Second-order bounds on the quadrupole moment Θ_xx of triplet TiH₂

TiH₂ lies in the yz plane, with z pointing from Ti along the bisector of its two equal bonds. It has Ti–H = 1.76 Å and ∠HTiH = 126°. Ĥ is the Coulomb Hamiltonian of 6 electrons (18 more are frozen) in 8 orbitals: 6a₁² 3b₂² 7a₁¹ 8a₁¹ of Hartree–Fock (ROHF) in def2-TZVP, and the 4 virtual combinations closest to the MINAO space. Its rounded integrals define a finite-basis problem, not the continuum one. Energies are in Eh, with totals counted from E(ROHF) = −849.517 Eh. The spin-averaged Fock levels are 6a₁ −0.403 (63% on H), 3b₂ −0.357 (89% on H), 7a₁ −0.087 (100% on Ti), 8a₁ −0.079 (100% on Ti), 3b₁ 0.194 (100% on Ti), 1a₂ 0.197 (100% on Ti), 9a₁ 0.225 (65% on Ti) and 4b₂ 0.233 (90% on Ti). Percentages are uncertified weights of orbitals on sets of like atoms and, below, of vectors in excitations i → a of the ROHF determinant (only the largest are listed).

ψ is the lowest of 366 ³A₁ states (in C₂v), and A is the quadrupole moment Θ_xx, ½Σq(3x² − r²) over all charges q, about the centre of nuclear charge (in ea₀²). Operators are projected on these states. Enclose ⟨A⟩ in ψ with a width quadratic in the error of the trial states φ: configuration interaction truncated by excitation rank. A sharp floor under the second level may be used. Bounds are rounded outwards. Widths are taken from the printed bounds; other table entries, intermediate steps and diagnostics use unrounded values.

As exceptions, shares of the width and ratios quoted in the text come from the printed numbers. The bound s on the sine of φ's angle to ψ is rounded up.

The one-electron matrix of A has the rounded eigenvalues −2.59, −0.49, −0.48, 0.69, 0.85, 1.13, 5.06, 5.31, and the nuclei and frozen electrons add −10.72. Filling the unrounded ones from either end with 4 up spins and 2 down spins gives A₋ = −16.7 ≤ A ≤ A₊ = 12. The second ³A₁ level (70% 3b₂ 7a₁ → 3b₁ 1a₂), rounded down, is β = 0.156. A verified Cholesky factorization of Ĥ − β plus a rank-one term proves that only ψ lies below it (this step needs the whole matrix, and is not timed below). Let E and a be the means in φ, r = (Ĥ − E)φ, σ = ‖r‖ and f = (A − a)φ. By Temple and Eckart, the sine of φ's angle to ψ is at most s = σ/√(σ² + (β − E)²).

For x ⊥ φ, subtracting [Ĥ, |x⟩⟨φ| − |φ⟩⟨x|] from A leaves ⟨A⟩ unchanged since ψ is an eigenstate (the hypervirial theorem). In φ, the mean becomes a′ = a − 2⟨r, x⟩ and the spread ρ = ‖f − Kx‖, where K is Ĥ − E projected off φ. Splitting ψ along and across φ then puts ⟨A⟩ between a′ ∓ 2sρ + s²(A∓ − a′ ∓ 2σ‖x‖), and solving Kx ≈ f removes the term linear in s.

CISDT has E = −0.0151 and σ = 0.009249, so s = 0.009249/√(0.009249² + 0.1711²) ≈ 0.0540. It has a = 4.8278, ‖f‖ = 3.888 and ⟨r, f⟩ = 2.16×10⁻⁵. On f, K has mean 0.36502 and root mean square 0.38786, so the best multiple is x = (0.36502/0.38786²) f = 2.43 f, with ρ = 3.888×√(1 − (0.36502/0.38786)²) ≈ 1.31. With x minimizing ρ among m vectors f, Kf, …:
m | ms | ρ | ‖x‖ | a′ | 2sρ | lower | upper
0 | – | 3.89 | 0 | 4.8278 | 0.420 | 4.34 | 5.27
1 | 0.6 | 1.31 | 9.43 | 4.8277 | 0.142 | 4.62 | 5.00
2 | 2 | 0.752 | 11.0 | 4.8216 | 0.0812 | 4.67 | 4.93
4 | 3 | 0.271 | 12.3 | 4.8240 | 0.0292 | 4.73 | 4.88
8 | 5 | 0.0364 | 12.6 | 4.8232 | 0.00393 | 4.755 | 4.849
16 | 6 | 0.000708 | 12.6 | 4.8231 | 7.64×10⁻⁵ | 4.759 | 4.845
32 | 9 | 1.13×10⁻⁷ | 12.6 | 4.8231 | 1.22×10⁻⁸ | 4.759 | 4.845

At m = 8 the bounds are 4.8232 − 0.00393 − 0.00291×(21.52 + 0.23) and 4.8232 + 0.00393 + 0.00291×(7.18 + 0.23). The two terms in ρ are then 8.4% of the width, against 90% at m = 0. The last x is 36% 6a₁ → 9a₁, 32% 3b₂ → 4b₂ and 14% 7a₁ → 9a₁, and its largest contributions to a′ − a are −0.0027 (6a₁² 3b₂² → 9a₁² 4b₂²), −0.00056 (6a₁² 3b₂ 8a₁ → 3b₁ 1a₂ 9a₁²) and −0.00053 (6a₁ 3b₂² 8a₁ → 9a₁² 4b₂²).

Diagonalization gives 4.8227, from which these errors are counted. Each row uses the first m within 15% of its best width, and the last column divides its width by 0.503, the distance from ROHF's 5.326 to the uncertified true 4.823 (A₋ or A₊ marks a bound no better than that):
φ | dimension | σ | s | error of a | of the last a′ | width at m = 0 | m used | lower | upper | relative width
ROHF | 1 | 0.102 | 0.546 | 0.50 | 0.058 | 18 | 4 | −3 | 9 | 24
CIS | 11 | 0.0997 | 0.534 | 0.46 | 0.047 | 18 | 4 | −3 | 9 | 24
CISD | 71 | 0.0201 | 0.117 | 0.031 | 0.0025 | 2.3 | 8 | 4.51 | 4.94 | 0.85
CISDT | 213 | 0.00925 | 0.0540 | 0.0051 | 0.00037 | 0.93 | 8 | 4.755 | 4.849 | 0.19
CISDTQ | 336 | 0.00110 | 0.00643 | 7.5×10⁻⁵ | 5.7×10⁻⁶ | 0.11 | 16 | 4.8218 | 4.8231 | 0.0026

From CIS to CISDTQ, s falls 83-fold, the plain width 160-fold and the corrected one 9200-fold. The ROHF value, 5.32599, is first excluded by CISD, and CISDTQ proves that correlation in this space lowers ⟨A⟩ by 0.5028 to 0.5042 ea₀². ⟨A⟩ is positive, as CISD is the first to prove. Of the uncertified shift, −0.503, changes of occupation (chiefly 6a₁ −0.017, 3b₂ −0.026, 8a₁ −0.007, 9a₁ +0.031 and 4b₂ +0.017) supply −0.118. The other −0.385 is off-diagonal, A_pq times the density matrix, with its largest terms from 3b₂–4b₂ (2×1.33×(−0.0736) ≈ −0.20), 6a₁–9a₁ (2×2.32×(−0.0315) ≈ −0.15) and 7a₁–9a₁ (2×1.23×(−0.0226) ≈ −0.056).

Changing ∠HTiH from 126°, with new orbitals, CISDTQ gives:
∠HTiH | ROHF | range | s | m | ρ | a′ | lower | upper
90° | 4.9 | [−16.3, 11.9] | 0.013 | 16 | 0.00064 | 4.2503 | 4.2471 | 4.2516
120° | 5.25 | [−16.6, 12] | 0.0071 | 16 | 0.00060 | 4.7219 | 4.7208 | 4.7223
140° | 5.51 | [−16.9, 12.1] | 0.0049 | 16 | 0.00069 | 5.07798 | 5.07745 | 5.07816
160° | 5.75 | [−17.2, 12.2] | 0.0025 | 16 | 0.00069 | 5.44586 | 5.44571 | 5.44591

So ⟨A⟩ rises at each step from 90° to 160°.